Handy–Bessis bounds for the potential −2/r − r² + 0.1r⁴ (three dimensions, ℓ = 1)

A particle in three dimensions has H = p² + V(r), with V = −2/r − r² + 0.1r⁴ and ħ = 2m = 1. Its angular momentum is ℓ = 1. Bound the lowest level of this sector, E₀.

Bounds, including derived ones, are rounded outwards (lower ones down, upper ones up). Widths come from the printed numbers.

The reduced radial function u obeys −u″ + Uu = Eu, with U = 2r⁻² − 2r⁻¹ − r² + 0.1r⁴, and vanishes at the origin like r². The lowest state has no node, so μₜ = ∫rᵗ Gu dr, with G = r², are the moments of a positive measure. For a test function Gh, (H − E)Gh = GR with
  R = −h″ − 4r⁻¹h′ + (0.1r⁴ − r² − 2r⁻¹ − E)h.
At E = E₀, ∫GRu dr = 0. Taking h = rᵗ gives
  0.1μₜ₊₄ − μₜ₊₂ − Eμₜ − 2μₜ₋₁ − t(t + 3)μₜ₋₂ = 0
With μ₀ = 1, in terms of E, μ₁, μ₋₁, μ₂ and μ₃,
  μ₄ = 10E + 20μ₋₁ + 10μ₂
  μ₅ = 20 + 10Eμ₁ + 40μ₋₁ + 10μ₃
  μ₆ = 100 + 100E + 20μ₁ + 200μ₋₁ + 100μ₂ + 10Eμ₂
  μ₇ = 200 + 180μ₁ + 100Eμ₁ + 400μ₋₁ + 20μ₂ + 100μ₃ + 10Eμ₃

Their Hankel matrix must be positive, also when weighted by r⁻¹. For instance,
  μ₂μ₄ − μ₃² = 10Eμ₂ + 10μ₂² + 20μ₂μ₋₁ − μ₃² ≥ 0
  μ₃μ₅ − μ₄² = −100E² − 200Eμ₂ + 20μ₃ − 400Eμ₋₁ + 10Eμ₁μ₃ − 100μ₂² − 400μ₂μ₋₁ + 10μ₃² + 40μ₃μ₋₁ − 400μ₋₁² ≥ 0
Where that fails, some h has R > 0, which the integral above forbids at E₀. At E = −2.3,
  h = r² − 7.5r + 14.6
  h′ = 2r − 7.5
  h″ = 2
  R = 0.1r⁶ − 0.75r⁵ + 0.46r⁴ + 7.5r³ − 12.3r² − 19.25r + 38.58 + 0.8r⁻¹
R is positive for r > 0, with minimum 0.20 at r ≈ 2.40. As h > 0 too, the local energy E + R/h exceeds E, and E₀ > −2.3 (Barta).
At E = −1,
  h = r⁴ − 12r³ + 50r² − 78r + 24.8
  h′ = 4r³ − 36r² + 100r − 78
  h″ = 12r² − 72r + 100
  R = 0.1r⁸ − 1.2r⁷ + 4r⁶ + 4.2r⁵ − 46.52r⁴ + 64r³ + 21.2r² + 38r − 319.2 + 262.4r⁻¹
R is positive for r > 0, with minimum 0.32 at r ≈ 1.56. Here h changes sign at r ≈ 0.420 and 3.56. Kept only where h < 0, so that hR < 0, the test function is a trial state of energy below E, so E₀ < −1.
The table has the best bounds found as more moments are used, each with an exactly checked h. Diagonalization guides the search for E. The interval's width is relative to the first excitation energy in this sector, E₁ − E₀ ≈ 3.10.

moments up to | matrix size | E₀ | width | seconds
r⁴ | 3 | none | — | 0.01
r⁶ | 4 | ≥ −2.1 | — | 0.02
r⁸ | 5 | [−2.1, −1.21] | 0.29 | 0.03
r¹⁰ | 6 | [−1.63, −1.31] | 0.10 | 0.03
r¹² | 7 | [−1.60, −1.517] | 0.027 | 0.04
r¹⁴ | 8 | [−1.549, −1.527] | 0.0071 | 0.05
r¹⁶ | 9 | [−1.5458, −1.5404] | 0.0017 | 0.06
r²⁰ | 11 | [−1.54226, −1.54194] | 1.0×10⁻⁴ | 0.09
r²⁴ | 13 | [−1.542043, −1.5420258] | 5.5×10⁻⁶ | 0.1
r²⁸ | 15 | [−1.5420309, −1.54203004] | 2.8×10⁻⁷ | 0.2

With moments up to r¹⁰: without the matrix weighted by r⁻¹, only E₀ ≥ −2.1 is found. Any positive factor may multiply both the measure and the test function, which changes the recursion. With moments up to r¹⁰, and factors scaled to the diagonalized state's size:

factor | E₀ | width
exp(−0.5r) | [−1.73, −1.43] | 0.097
exp(−r) | [−1.71, −1.43] | 0.090
exp(−3r) | [−1.93, −1.37] | 0.18
exp(−0.1r²) | [−1.66, −1.493] | 0.054
exp(−0.3r²) | [−1.556, −1.47] | 0.028
exp(−0.7r²) | [−1.570, −1.28] | 0.094

With the factor exp(−0.3r²),
  R = −h″ + (1.2r − 4r⁻¹)h′ + (0.1r⁴ − 1.36r² + 3 − 2r⁻¹ − E)h
  0.1μₜ₊₄ − 1.36μₜ₊₂ + [0.6(2t + 5) − E]μₜ − 2μₜ₋₁ − t(t + 3)μₜ₋₂ = 0
At E = −1.56,
  h = r⁶ − 10r⁵ + 36r⁴ − 67r³ + 90.5r² − 62.6r + 83.9
  h′ = 6r⁵ − 50r⁴ + 144r³ − 201r² + 181r − 62.6
  h″ = 30r⁴ − 200r³ + 432r² − 402r + 181
  R = 0.1r¹⁰ − r⁹ + 2.24r⁸ + 6.9r⁷ − 28.15r⁶ − 22.74r⁵ + 188.27r⁴ − 133.584r³ − 358.224r² + 664.424r − 397.216 + 82.6r⁻¹
R is positive for r > 0, with minimum 0.033 at r ≈ 1.53. Also h > 0, so E₀ > −1.56.
At E = −1.537,
  h = r⁸ − 16r⁷ + 102r⁶ − 340r⁵ + 671r⁴ − 800r³ + 426r² − 60r − 430
  h′ = 8r⁷ − 112r⁶ + 612r⁵ − 1700r⁴ + 2684r³ − 2400r² + 852r − 60
  h″ = 56r⁶ − 672r⁵ + 3060r⁴ − 6800r³ + 8052r² − 4800r + 852
  R = 0.1r¹² − 1.6r¹¹ + 8.84r¹⁰ − 12.24r⁹ − 57.483r⁸ + 173.408r⁷ + 271.214r⁶ − 1584.58r⁵ + 814.767r⁴ + 5830r³ − 13648.038r² + 13203.78r − 6090.91 + 1100r⁻¹
R is positive for r > 0, with minimum 0.14 at r ≈ 2.15. Here h changes sign at r ≈ 4.44, so E₀ < −1.537.

moments up to | E₀ with this factor | width | seconds
r⁴ | none | — | 0.01
r⁶ | [−2.1, −0.7] | 0.45 | 0.02
r⁸ | [−1.76, −1.43] | 0.11 | 0.03
r¹⁰ | [−1.556, −1.47] | 0.028 | 0.03
r¹² | [−1.556, −1.5387] | 0.0056 | 0.04
r¹⁴ | [−1.5431, −1.5398] | 0.0011 | 0.05
r¹⁶ | [−1.54233, −1.54171] | 2.0×10⁻⁴ | 0.06
r²⁰ | [−1.542036, −1.542012] | 7.7×10⁻⁶ | 0.1
r²⁴ | [−1.54203036, −1.5420296] | 2.5×10⁻⁷ | 0.1

Together, these bounds put E₀ in [−1.54203036, −1.54203004].

Let E* be the lowest level for ℓ = 2. With test functions r³ exp(−0.3r²) h,
  R = −h″ + (1.2r − 6r⁻¹)h′ + (0.1r⁴ − 1.36r² + 4.2 − 2r⁻¹ − E)h
  0.1μₜ₊₄ − 1.36μₜ₊₂ + [0.6(2t + 7) − E]μₜ − 2μₜ₋₁ − t(t + 5)μₜ₋₂ = 0
  μ₄ = −42 + 10E + 20μ₋₁ + 13.6μ₂
  μ₅ = 20 − 54μ₁ + 10Eμ₁ + 60μ₋₁ + 13.6μ₃
  μ₆ = −431.2 + 136E + 20μ₁ + 272μ₋₁ + 118.96μ₂ + 10Eμ₂
At E = −0.7,
  h = r⁴ − 11r³ + 40r² − 56r + 42
  h′ = 4r³ − 33r² + 80r − 56
  h″ = 12r² − 66r + 80
  R = 0.1r⁸ − 1.1r⁷ + 2.64r⁶ + 9.36r⁵ − 40.5r⁴ − 19.34r³ + 220.88r² − 157.6r − 242.2 + 252r⁻¹
R is positive for r > 0, with minimum 0.38 at r ≈ 2.64. Also h > 0, so E* > −0.7.
At E = −0.44,
  h = r⁶ − 18r⁵ + 120r⁴ − 366r³ + 550r² − 447r + 10
  h′ = 6r⁵ − 90r⁴ + 480r³ − 1098r² + 1100r − 447
  h″ = 30r⁴ − 360r³ + 1440r² − 2196r + 1100
  R = 0.1r¹⁰ − 1.8r⁹ + 10.64r⁸ − 12.12r⁷ − 96.36r⁶ + 259.54r⁵ + 355.8r⁴ − 1747.92r³ + 270.4r² + 5073.52r − 6759.6 + 2662r⁻¹
R is positive for r > 0, with minimum 0.82 at r ≈ 2.05. Here h changes sign at r ≈ 0.0230 and 4.09, so E* < −0.44.
Moments up to r²⁴ put E* in [−0.50270295, −0.50270241], and E* − E₀ in [1.03932709, 1.03932795].